Building the Kantorovich potential of four electrons on 9 sites of a square lattice

A finite lattice model has four electrons, at most one per site. The sites are A (1,0), B (2,0), C (0,1), D (1,1), E (2,1), F (0,2), G (2,2), H (3,2), J (1,3):

    A B
  C D E
  F   G H
    J

The gate-screened pair energy 120(1/r − 1/√(r² + 4)) is rounded to w = 66, 36, 18, 14, 8, 7, 6 at squared distances r² = 1, 2, 4, 5, 8, 9, 10. The mean occupations are ρ = A 0.2, B 0.25, C 0.7, D 0.75, E 0.75, F 0.4, G 0.35, H 0.3, J 0.3. A plan is a mixture of configurations (lists of occupied sites) with these means, and V is the least mean repulsion of any plan. No quantum state with these occupations has less.

The pair energies are
   B  C  D  E  F  G  H  J
A 66 36 66 36 14 14  8  7
B    14 36 66  8 18 14  6
C       66 18 66 14  6 14
D          66 36 36 14 18
E             14 66 36 14
F                18  7 36
G                   66 36
H                      14

Given any potential u on the sites, call a configuration's repulsion minus its sum of u its net energy. If c is the lowest of the 126 net energies, averaging gives V ≥ c + Σ u_i ρ_i. Start from the Hartree potential Σ_{j≠i} w_ij ρ_j, rounded: u = A 133, B 115, C 111, D 155, E 130, F 108, G 131, H 77, J 68. The lowest is BDFG, with c = 152 − 115 − 155 − 108 − 131 = −357, so V ≥ −357 + 479.35 = 122.35.

If every lowest configuration has at most k electrons in a set S, but ρ(S) > k, raising u on S by δ gains δ(ρ(S) − k), until a fuller configuration ties. Each step scans many sets for an S with a large gain. It lists the configurations that are lowest, then one that ties with them soonest and its present net energy.
1. S = CDEF has ρ = 2.6 but gets 2 from BDFG. ACEF has 3 there, at 184 − 133 − 111 − 130 − 108 = −298, so δ = 59. Now u = (133, 115, 170, 214, 189, 167, 131, 77, 68), c = −475, V ≥ 157.75.
2. S = ABCDEGHJ has ρ = 3.6 but gets 3 from ACEF, BDFG. BCDG has 4 there, at 184 − 115 − 170 − 214 − 131 = −446, so δ = 29. Now u = (162, 144, 199, 243, 218, 167, 160, 106, 97), c = −562, V ≥ 175.15.
3. S = AGHJ has ρ = 1.15 but gets 1 from ACEF, BCDG, BDFG. ACEG has 2 there, at 184 − 162 − 199 − 218 − 160 = −555, so δ = 7. Now u = (169, 144, 199, 243, 218, 167, 167, 113, 104), c = −569, V ≥ 176.2.
4. S = CFGHJ has ρ = 2.05 but gets 2 from ACEF, ACEG, BCDG, BDFG. CEFG has 3 there, at 196 − 199 − 218 − 167 − 167 = −555, so δ = 14. Now u = (169, 144, 213, 243, 218, 181, 181, 127, 118), c = −597, V ≥ 176.9.
5. S = HJ has ρ = 0.6 but gets none from ACEF, ACEG, BCDG, BDFG, CEFG. CDEJ has 1 there, at 196 − 213 − 243 − 218 − 118 = −596, so δ = 1. Now u = (169, 144, 213, 243, 218, 181, 181, 128, 119), c = −597, V ≥ 177.5.
6. S = ABHJ has ρ = 1.05 but gets at most 1 from ACEF, ACEG, BCDG, BDFG, CDEJ, CEFG, DEFH. ACEJ has 2 there, at 125 − 169 − 213 − 218 − 119 = −594, so δ = 3. Now u = (172, 147, 213, 243, 218, 181, 181, 131, 122), c = −600, V ≥ 177.65.
7. S = CFGHJ has ρ = 2.05 but gets 2 from ACEF, ACEG, ACEJ, BCDG, BDFG, CDEJ, DEFH. CEFG has 3 there, at 196 − 213 − 218 − 181 − 181 = −597, so δ = 3. Now u = (172, 147, 216, 243, 218, 184, 184, 134, 125), c = −606, V ≥ 177.8.

The lowest configurations can now be mixed into ρ, and such a plan attains the bound:
probability | configuration | repulsion | sum of u
0.3 | DEFH | 66 + 36 + 14 + 14 + 36 + 7 = 173 | 779
0.25 | BCDG | 14 + 36 + 18 + 66 + 14 + 36 = 184 | 790
0.2 | CDEJ | 66 + 18 + 14 + 66 + 18 + 14 = 196 | 802
0.1 | ACEJ | 36 + 36 + 7 + 18 + 14 + 14 = 125 | 731
0.05 | ACEF | 36 + 36 + 14 + 18 + 66 + 14 = 184 | 790
0.05 | ACEG | 36 + 36 + 14 + 18 + 14 + 66 = 184 | 790
0.05 | CEFG | 18 + 66 + 14 + 14 + 66 + 18 = 196 | 802
Hence V = 0.3·173 + 0.25·184 + 0.2·196 + 0.1·125 + 0.05·184 + 0.05·184 + 0.05·196 = 177.8, which is 61.5 below the mean field, Σ_{i<j} w_ij ρ_i ρ_j = 239.3. Relative to that 61.5, the gap was 90% initially, 4.3% after step 2, 1.5% after step 4 and 0.24% after step 6.